Casimir bounds for V₁₄ as a 14-site fragment of the square lattice

All 14 sites are V⁴⁺ (s = 1/2). H = Σ J Sᵢ·Sⱼ over 18 bonds (model values, cm⁻¹):
J = 120 on 1–2, 2–3, 3–6, 4–5, 4–9, 5–10, 6–11, 7–8, 8–12, 9–10, 12–13, 13–14
J = 40 on 2–5, 5–6, 8–9, 9–13, 10–11, 10–14
Bound E₀, the lowest of its 16,384 energies, by splitting H into solvable pieces.

Bounds are rounded outwards (lower ones down, upper ones up). Gaps, the slack and its shares come from the printed numbers.

If H is a sum of pieces, E₀ is at least the sum of their lowest eigenvalues. S(A) sums the spins on the sites A, so S(A)² = Σ s(s+1) + 2Σ Sᵢ·Sⱼ. Two such spins of sizes a and b, coupled to c (written a ⊗ b → c), have S(A)·S(B) = [c(c+1) − a(a+1) − b(b+1)]/2. Images are under (1 7)(2 8)(3 12)(5 9)(6 13)(11 14).

Minimizing each bond, E₀ ≥ −12×120×(1/2)×(1/2 + 1) − 6×40×(1/2)×(1/2 + 1) = −1260. That would need S₅·S(2,4,6,10) = −4×0.75 = −3, below its minimum −1.5.

A star is a site with some of its neighbours. A linear program shares the couplings among stars:
  40 S₅·S(2,4,6,10) ≥ −40×(1/2)×(2 + 1) = −60; likewise S₉·S(4,8,10,13)
  40 S₁₀·S(5,9,11) ≥ −40×(1/2)×(3/2 + 1) = −50; likewise S₁₀·S(5,9,14)
  120 S₂·S(1,3) ≥ −120×(1/2)×(1 + 1) = −120; likewise S₈·S(7,12)
  80 S₄·S(5,9) ≥ −80×(1/2)×(1 + 1) = −80
  120 S₆·S(3,11) ≥ −120×(1/2)×(1 + 1) = −120; likewise S₁₃·S(12,14)
Pairs in several pieces get their full J: 80 + 40 = 120 on 4–5; 3×40 = 120 on 5–10 (and pairs equivalent by symmetry). So E₀ ≥ −2×60 − 2×50 − 2×120 − 80 − 2×120 = −780. Bicliques such as S(2,6)·S(3,5) gain nothing.

Any state's mean energy bounds E₀ from above. A collinear state with 2, 4, 6, 8, 10, 13 down satisfies every bond and gives −12×30 − 6×10 = −420. In a coupled state Sᵢ acts as gᵢS(A) (projection theorem), with g = 1 at first. Joining A to B adds the energy K times the product S(A)·S(B), where K = Σ J gᵢgⱼ over the bonds between them:
  Align S(1,3) to 1: g = 1/2.
  Align S(4,10) to 1: g = 1/2.
  Align S(5,9) to 1: g = 1/2.
  Align S(7,12) to 1: g = 1/2.
  S(7,12) with S₈, 1 ⊗ 1/2 → 1/2: product (0.75 − 2 − 0.75)/2 = −1, K = 2×120×(1/2) = 120, energy −120; g scales by (2 − 1)/0.75 = 4/3 and −1/3.
  S(7,8,12) with S₁₄, 1/2 ⊗ 1/2 → 1: product (2 − 0.75 − 0.75)/2 = 0.25, K = 0, energy 0; g scales by 1/2 and 1/2.
  S(7,8,12,14) with S₁₃, 1 ⊗ 1/2 → 1/2: product (0.75 − 2 − 0.75)/2 = −1, K = 120×(1/3) + 120×(1/2) = 100, energy −100; g scales by (2 − 1)/0.75 = 4/3 and −1/3.
  S₆ with S(7,8,12,13,14), 1/2 ⊗ 1/2 → 1: product (2 − 0.75 − 0.75)/2 = 0.25, K = 0, energy 0; g scales by 1/2 and 1/2.
  S(4,10) with S(5,9), 1 ⊗ 1 → 0: product (0 − 2 − 2)/2 = −2, K = 4×120×(1/2)×(1/2) = 120, energy −240.
  S(6,7,8,12,13,14) with S₁₁, 1 ⊗ 1/2 → 1/2: product (0.75 − 2 − 0.75)/2 = −1, K = 120×(1/2) = 60, energy −60; g scales by (2 − 1)/0.75 = 4/3 and −1/3.
  S(1,3) with S₂, 1 ⊗ 1/2 → 1/2: product (0.75 − 2 − 0.75)/2 = −1, K = 2×120×(1/2) = 120, energy −120; g scales by (2 − 1)/0.75 = 4/3 and −1/3.
  S(1,2,3) with S(6,7,8,11,12,13,14), 1/2 ⊗ 1/2 → 0: product (0 − 0.75 − 0.75)/2 = −0.75, K = 120×(2/3)×(2/3) = 160/3, energy −40.
So E₀ ≤ −2×120 − 100 − 240 − 60 − 40 = −680, with S = 0.

method | certified E₀ | relative gap to −717.51
18 bonds | ≥ −1260.00 | 76%
+ 54 stars | ≥ −780.00 | 8.7%
+ 5 bicliques | ≥ −780.00 | 8.7%
+ mixtures of S(A)², S(B)², S(A)·S(B) on pairs, ≤ 6 connected sites, stars or bicliques (0.4 s) | ≥ −780.00 | 8.7%
SDP, ⟨O†O⟩ ≥ 0 for O linear in the spins (49 moments, <0.1 s) | ≥ −1260.01 | 76%
SDP, O quadratic (1576 moments, 3 s) | ≥ −719.99 | 0.35%
collinear | ≤ −420.00 | 41%
coupled | ≤ −680.00 | 5.2%
diagonalization (blocks ≤ 1001, 0.9 s) | −717.52 to −717.51 | 0

Uncertified ⟨Sᵢ·Sⱼ⟩, averaged over images, in the ground state (coupled state in brackets): −0.572 (−0.500) on 1–2, −0.384 (−0.500) on 2–3, −0.100 (0.000) on 2–5, −0.393 (−0.333) on 3–6, −0.488 (−0.500) on 4–5, −0.125 (0.000) on 5–6, −0.468 (−0.500) on 5–10, −0.558 (−0.500) on 6–11, −0.155 (0.000) on 10–11. The last split's slack, −717.51 + 780 = 62.49, divides among its pieces by how far their means in that state (from unrounded correlations) exceed their minima:
piece | mean | minimum | share with images
40 S₅·S(2,4,6,10) | −47.2 | −60 | 41%
40 S₁₀·S(5,9,11) | −43.6 | −50 | 20%
120 S₆·S(3,11) | −114.1 | −120 | 19%
120 S₂·S(1,3) | −114.8 | −120 | 17%
80 S₄·S(5,9) | −78.0 | −80 | 3%

Diagonalization finds S = 1 for the ground state, not the coupled state's 0. It puts other total spins, led by 0, above −712.10, so at least 5.41 cm⁻¹ higher.